Confining the equilibrium size of ¹A₁ in two electrons on five charges 2/3 (centred tetrahedron)

Two electrons move in the continuum around fixed point charges: X(2), X(3), X(4) and X(5) form a regular tetrahedron, at a distance R from X(1) at its centre. In atomic units Ĥ = h₁ + h₂ + 1/r₁₂ + C/R, with h = −∇²/2 − (2/3)/r_X(1) − (2/3)/r_X(2) − (2/3)/r_X(3) − (2/3)/r_X(4) − (2/3)/r_X(5). Here C/R is the centres' exact repulsion, so C is 4·(4/9)/1 + 6·(4/9)/1.633 ≈ 3.411. The point group is Td, with X(1) at (0, 0, 0)R and X(2) at (0.58, 0.58, 0.58)R and the others placed by symmetry. E(R) is the lowest level in ¹A₁ (totally symmetric). Where is its minimum, with the shape held fixed?

Bounds are rounded outwards (lower ones down, upper ones up), C is rounded down in the bound for small R, and each chord's constant term comes from its rounded slope. Gaps and percentages come from the printed numbers, and the gaps are rounded up.

At each size, h is replaced by certified lower bounds on its levels, and 1/r₁₂ by the smaller (Q r₁₂ Q)⁻¹ on a set Q of orbital pairs. That is Bazley's lower bound on E, and it also gives a ρ below the next level. A normalized ψ of K correlated Gaussians gives the upper bound λ, with residual r = (Ĥ − λ)ψ. For a shift c that makes Ĥ + c positive, (Ĥ − E)(Ĥ − ρ)/(Ĥ + c) ≥ 0. This weighted form of Temple's inequality puts E within the gap μ(ρ + c)/(ρ − λ) of λ, for a certified μ ≥ ⟨r|(Ĥ + c)⁻¹|r⟩, rounded up far enough to cover the rounding of λ. An uncertified scan with a small basis locates the well and guides the choice of sizes. At R = 1.95, where ρ = −0.200 and c = 2.181:

K | λ | weighted gap
8 | −0.7266 | 0.00398·1.981/0.5266 ≤ 0.0150
16 | −0.72790 | 0.000627·1.981/0.52790 ≤ 0.00236
32 | −0.728112 | 6.51×10⁻⁵·1.981/0.528112 ≤ 0.000245
64 | −0.7281342 | 5.68×10⁻⁶·1.981/0.5281342 ≤ 0.0000214

The well's lowest upper bound is U = −0.7281342, at R = 1.95. Other sizes, each with its own c, can do with fewer Gaussians where they lie well above that:

R | Bazley | ρ | K | λ | weighted gap | best lower bound L | seconds
0.9 | −0.3424 | 0.814 | 8 | −0.3050 | 0.00490·4.625/1.1190 ≤ 0.0203 | −0.3253 | 7.3
1.6 | −0.7270 | −0.067 | 32 | −0.710269 | 5.81×10⁻⁵·2.702/0.643269 ≤ 0.000245 | −0.710514 | 22
1.87 | −0.7407 | −0.181 | 64 | −0.7274698 | 4.98×10⁻⁶·2.296/0.5464698 ≤ 0.0000210 | −0.7274908 | 56
1.927 | −0.7407 | −0.203 | 64 | −0.7280943 | 5.57×10⁻⁶·1.998/0.5250943 ≤ 0.0000212 | −0.7281155 | 66
1.95 | −0.7406 | −0.200 | 64 | −0.7281342 | 5.68×10⁻⁶·1.981/0.5281342 ≤ 0.0000214 | −0.7281556 | 66
1.965 | −0.7404 | −0.206 | 64 | −0.7280996 | 6.47×10⁻⁶·1.969/0.5220996 ≤ 0.0000245 | −0.7281241 | 69
2.02 | −0.7393 | −0.225 | 64 | −0.7275993 | 5.68×10⁻⁶·1.917/0.5025993 ≤ 0.0000217 | −0.7276210 | 65
2.35 | −0.7250 | −0.253 | 32 | −0.715721 | 8.95×10⁻⁵·1.786/0.462721 ≤ 0.000346 | −0.716067 | 21
4.5 | −0.5841 | −0.404 | 8 | −0.5764 | 0.00469·1.429/0.1724 ≤ 0.0389 | −0.5841 | 9.5
9.5 | −0.4657 | −0.422 | 8 | −0.4610 | 0.00360·1.689/0.0390 ≤ 0.1560 | −0.4657 | 7.9
20 | −0.4551 | −0.456 | 8 | −0.4504 | no bound | −0.4551 | 18

Scaling lengths by R turns R²Ĥ into a kinetic energy plus R times a fixed potential, so R²E is concave and lies above its chords. Between sizes a and b, R²(E − U) is therefore at least its own chord less |U|(R − a)(b − R). Give each size with L > U the reach w = R√((L − U)/|U|), rounded down. By Cauchy–Schwarz, E stays above U between two sizes whose reaches add up to more than the step between them:

R | L − U | w | w + next w, against the step
0.9 | 0.4028342 | 0.669 | 0.917 > 0.7
1.6 | 0.0176202 | 0.248 | 0.3035 > 0.27
1.87 | 0.0006434 | 0.0555 | 0.06526 > 0.057
1.927 | 0.0000187 | 0.00976 | —
1.95 | −0.0000214 | no reach | —
1.965 | 0.0000101 | 0.00731 | 0.06091 > 0.055
2.02 | 0.0005132 | 0.0536 | 0.3556 > 0.33
2.35 | 0.0120672 | 0.302 | 2.302 > 2.15
4.5 | 0.1440342 | 2 | 7.7 > 5
9.5 | 0.2624342 | 5.7 | 17.9 > 10.5
20 | 0.2730342 | 12.2 | —

For small R, uniting the centres and dropping the electrons' repulsion (1s², charge 10/3) gives E ≥ −100/9 + 3.4107/R, which is at least 0.25 up to R = 0.3. Its reach there is 0.347, and 1.016 > 0.6 joins it to R = 0.9. For large R, the lowest level of h is above −0.3556 at R = 20 and never falls on stretching (Lieb and Simon), so from there on E ≥ −0.7112 > U. Over all R, then, E is lowest between R = 1.927 and 1.965 (±0.98%). The chords there, rounded down to R²E ≥ 2.7487784 − 2.8295334R and 2.7742986 − 2.8426207R, keep E above −0.728166 and −0.728157, so that minimum is in [−0.728166, −0.7281342]. The minimum is between 0.2836897 and 0.283722 below separated centres with one 1s electron on a charge 2/3 and one 1s electron on another charge 2/3 (−2/9 − 2/9 = −4/9), a depth known to ±0.0057%. Other ways of breaking up, or of changing shape, may lie lower. Bazley's bounds alone first exceed U at R = 1.6 and 2.35, going outwards.